Is there a gap in a four-state chain with the moves 02 ↔ 20, 21 ↔ 30 and 22 ↔ 31?

Each site of an infinite chain has the states |0⟩, |1⟩, |2⟩, |3⟩, and H = Σhᵢ, where hᵢ acts on 2 consecutive sites as P₁ + P₂ + P₃ + 2P₄, with orthogonal projectors on
P₁: |02⟩ − 3|20⟩
P₂: |21⟩ − 2|30⟩
P₃: 2|22⟩ − 3|31⟩
P₄: |03⟩
Bound Δ, the infimum of the positive spectrum over all finite defects and domain walls between zero-energy states.

All bounds are rounded outwards (lower ones down, upper ones up). The percentage width comes from the printed bounds.

The moves conserve the count N(1) + 2N(2) + 3N(3). Up to period 3, the repeating patterns on which no term acts are 0, 1, 3, 01, 23, 001, 011 and 233.

Upper bounds. H maps a finite defect in such patterns only to other shapes and positions of it, and any positive level among these is at least Δ. A search of hundreds of defects for low levels gave these examples:
- …111 02 333… and …111 20 333… form a closed class, which stays in place. On it 10H = [[1,−3], [−3,29]]. Here the lowest level is (15 − √205)/10 ≤ 0.06822.
- …333 02 333…, …333 20 333… and …333 212 333… form a closed class, which stays in place. On it 10H = [[9,−3,−4], [−3,29,0], [−4,0,2]]. Here the lowest level is at most 0.01304, a root of 25x³ − 100x² + 78x − 1.
- …333 112 333…, …333 2212 333…, …333 2302 333… and …333 2320 333… form a closed class, which stays in place. On it 130H = [[90,−60,0,0], [−60,66,−52,0], [0,−52,117,−39], [0,0,−39,377]]. Here the lowest level is at most 0.00952073, a root of 325x⁴ − 1625x³ + 2294x² − 967x + 9.

On 3 sites, h₁+h₂ splits the strings on which it acts into connected classes:
002 020 200: [[1,−3,0], [−3,10,−3], [0,−3,9]]/10, eigenvalues 0, 7/10, 13/10
003 (and 3 more with this spectrum): 2
021 030 201: [[3,−4,−3], [−4,28,0], [−3,0,9]]/10, characteristic polynomial 50x³ − 200x² + 169x − 18, eigenvalues 0.124, 1.01, 2.86
022 031 202 220 310: [[53,−60,−39,0,0], [−60,350,0,0,0], [−39,0,130,−39,0], [0,0,−39,157,−60], [0,0,0,−60,90]]/130, eigenvalues 0.187, 0.406, 1.02, 1.61, …
023 203: [[1,−3], [−3,29]]/10, characteristic polynomial 5x² − 15x + 1, eigenvalues (15 − √205)/10, (15 + √205)/10
102 120 (and 7 more with this spectrum): [[1,−3], [−3,9]]/10, eigenvalues 0, 1
212 302 320: [[2,−4,0], [−4,9,−3], [0,−3,9]]/10, characteristic polynomial x(25x² − 50x + 23), eigenvalues 0, (5 − √2)/5, (5 + √2)/5
213 303: [[1,−2], [−2,14]]/5, characteristic polynomial 5x² − 15x + 2, eigenvalues (15 − √185)/10, (15 + √185)/10
221 230 311: [[33,−26,−30], [−26,52,0], [−30,0,45]]/65, characteristic polynomial x(65x² − 130x + 61), eigenvalues 0, (65 − 2√65)/65, (65 + 2√65)/65
222 231 312: [[8,−6,−6], [−6,9,0], [−6,0,9]]/13, eigenvalues 0, 9/13, 17/13

Lower bounds. Let εₘ be the least nonzero level of m consecutive terms with open ends. Terms more than 1 apart commute, so their products are ≥ 0, and ‖h‖ ≤ 2. Squaring the block and adding its translates, as Knabe did, then gives Δ ≥ (mεₘ − 2)/(m − 1), which no length below makes positive. More flexibly, a semidefinite program makes Σᵢⱼhᵢhⱼ/(m − |i − j|) − γΣhᵢ/m + Y⊗1 − 1⊗Y ≥ 0 on the block, where Y acts on the excited states of m − 1 terms, within each class of strings that they connect. Over all translates Y cancels and only distant products are missing, so H² ≥ γH and Δ ≥ γ.
m | largest matrix | εₘ ≥ | in the class of | unknowns in Y | γ | seconds
2 | 5 | 0.0682 | 023 | 4 | fails (≈ −1.1) | 0.03
3 | 10 | 0.0130 | 2123 | 51 | fails (≈ −0.22) | 0.09
4 | 22 | 0.00952 | 22123 | 402 | fails (≈ −0.013) | 0.5
5 | 51 | 0.00952 | 122123 | 2759 | 0.00952071 | 8

What mattered at m = 5. Each version of that inequality is limited by a worst block state (uncertified), whose products at distance 0, 1, … add up to about the best γ, in units of its energy. With Y = 0 it has <1, 3, 34, 47, 16% of its energy on successive terms (averaged over degenerate states), whereas Y forces equal shares.
version | % of its energy in the leading parts of h | products by distance | γ
Y = 0 | P₁: 62, P₄: 33, P₂: 5, the rest: <1 | 1.326, −1.641, ≈0, ≈0, ≈0 | none
no products beyond distance 1 | P₂: 63, P₄: 37, the rest: <1 | 1.372, −1.759 | none
full | P₁: 65, P₄: 29, P₂: 6, the rest: <1 | 1.2925, −1.2830, ≈0, ≈0, ≈0 | 0.00952071

So 0.00952071 ≤ Δ ≤ 0.00952073, a width of under 0.001% of the upper bound.